Where are the electrons of As³⁺?

The arsenic ion As³⁺ has 30 electrons and a fixed nucleus, with H = Σᵢ(−½∇ᵢ² − 33/rᵢ) + W (continuum, nonrelativistic, atomic units), where W sums 1/rᵢⱼ over 435 pairs. Let n count the electrons within R of the nucleus. Bound ⟨n⟩ in an exact ground state, of energy E, for R = 0.066, 0.27, 0.49 and 1.8 bohr.

Bounds are rounded outwards (lower ones down, upper ones up). The gap and percentages come from the printed numbers.

The Hartree–Fock determinant [Ar] 3d¹⁰ 4s² ¹S gives E ≤ −2232.2. So for any number t, a lower bound L on H + tn gives, in the ground state, t⟨n⟩ ≥ L − E ≥ L + 2232.2. Smearing the 30 electrons to Gaussians of width s lowers their repulsion, and their difference from a screening charge (charges q shaped like exp(−r²/a²)) has a positive Coulomb energy. Dropping that square gives Onsager's inequality W ≥ Σᵢu(rᵢ) − D, with u(r) = maxₛ[Σq erf(r/√(a² + s²))/r − 1/(√(2π)s)] and D = ΣΣqq′/√(π(a² + a′²)). That leaves independent electrons, whose lowest levels we add up. At t = 0, (q, a) = (1.9, 0.047), (6.7, 0.15), (14.8, 0.46), (6.4, 1) gives D ≤ 906.26 (the unrounded sum of self-energies near 30.6, 119, 190, 16.3 and cross terms near 91.4, 68.6, 13.7, 231, 47.8, 97.1). At a few radii, with one term for each Gaussian and the smeared electron's self-energy last, adding the terms as rounded:

r | best s | u(r) | screened charge 33 − ru
0.03 | 0.033 | 34 + 49 + 36 + 7 − 12 = 114 | 29.6
0.1 | 0.056 | 18.0 + 41.7 + 35.5 + 7.2 − 7.1 = 95.3 | 23.5
0.3 | 0.12 | 6.3 + 21.7 + 31.0 + 7.0 − 3.3 = 62.7 | 14.2
1 | 0.38 | 1.90 + 6.70 + 14.54 + 5.21 − 1.05 = 27.30 | 5.7
3 | 1.4 | 0.63 + 2.23 + 4.91 + 2.10 − 0.28 = 9.59 | 4.2

Lower bounds on the filled levels of −½∇² − 33/r + u are 1s² −434.88, 2s² −57.18, 2p⁶ −52.01, 3s² −9.16, 3p⁶ −7.28, 3d¹⁰ −3.83, 4s² −2.07, so E ≥ −1400.62 − 906.26 ≥ −2306.9. That gap, 74.7 or 3.3% of the upper bound's size, gets divided by t, so t can't be small, while a large t distorts the atom.

The term tn is a barrier of radius R for t > 0, which bounds the count from below, and a well for t < 0, which bounds it from above. The screening is refitted each time. The table has the best t tried from a round series, and, if that gives information, a smaller and a larger one.

R | t | L | count
0.066 | 150 | −2021.2 | ≥ 1.4
0.066 | 300 | −1777.6 | ≥ 1.5
0.066 | 700 | −1428.3 | ≥ 1.1
0.066 | −100 | −2521.9 | ≤ 2.9
0.066 | −200 | −2761.9 | ≤ 2.7
0.066 | −500 | −3728.8 | ≤ 3.0
0.27 | 20 | −2112.8 | ≥ 5.9
0.27 | 50 | −1855.4 | ≥ 7.5
0.27 | 100 | −1586.2 | ≥ 6.4
0.27 | −20 | −2520.4 | ≤ 14.5
0.27 | −50 | −2902.8 | ≤ 13.5
0.27 | −100 | −3733.4 | ≤ 15.1
0.49 | 20 | −2030.0 | ≥ 10.1
0.49 | 50 | −1703.4 | ≥ 10.5
0.49 | 100 | −1337.0 | ≥ 8.9
0.49 | −15 | −2594.6 | ≤ 24.2
0.49 | −30 | −2939.8 | ≤ 23.6
0.49 | −70 | −4003.6 | ≤ 25.4
1.8 | 7 | −2117.1 | ≥ 16.4
1.8 | 15 | −1953.2 | ≥ 18.6
1.8 | 30 | −1745.2 | ≥ 16.2
1.8 | −300 | −11303.4 | ≤ 30.3 (no information)

For the barrier of height 300 and radius 0.066, (q, a) = (1.6, 0.058), (7, 0.17), (15.6, 0.48), (5.6, 1.1) gives D ≤ 847.88 and, per electron, the lower bounds 1s² −233.68, 2p⁶ −46.09, 2s² −42.62, 3s² −7.16, 3p⁶ −6.49, 3d¹⁰ −4.36, 4s² −1.82, so H + tn ≥ −929.64 − 847.88 ≥ −1777.6. Hence ⟨n⟩ ≥ (−1777.6 + 2232.2)/300 ≥ 1.5.

For the well of depth 200 and radius 0.066, (q, a) = (2.2, 0.045), (6.3, 0.13), (14.6, 0.44), (6.8, 1) gives D ≤ 965.61 and, per electron, the lower bounds 1s² −591.90, 2p⁶ −63.02, 2s² −61.80, 3s² −9.73, 3p⁶ −8.79, 3d¹⁰ −3.43, 4s² −2.11, so H + tn ≥ −1796.24 − 965.61 ≥ −2761.9. Hence ⟨n⟩ ≤ (−2761.9 + 2232.2)/(−200) ≤ 2.7.

Taking the best rows, and that the count lies between 0 and 30:

R | subshells with ⟨r⟩ < R | determinant's count | certified count | enclosed charge 33 − ⟨n⟩
0.066 | 1s | 2.0 | 1.5 to 2.7 | 30.3 to 31.5
0.27 | 1s 2s 2p | 9.9 | 7.5 to 13.5 | 19.5 to 25.5
0.49 | 1s 2s 2p | 15.9 | 10.5 to 23.6 | 9.4 to 22.5
1.8 | 1s 2s 2p 3s 3p 3d | 29.0 | 18.6 to 30.0 | 3.0 to 14.4

The intervals span 60%, 61%, 82% and 39% of the determinant's counts. On average at most 11.4 electrons lie beyond 1.8 bohr.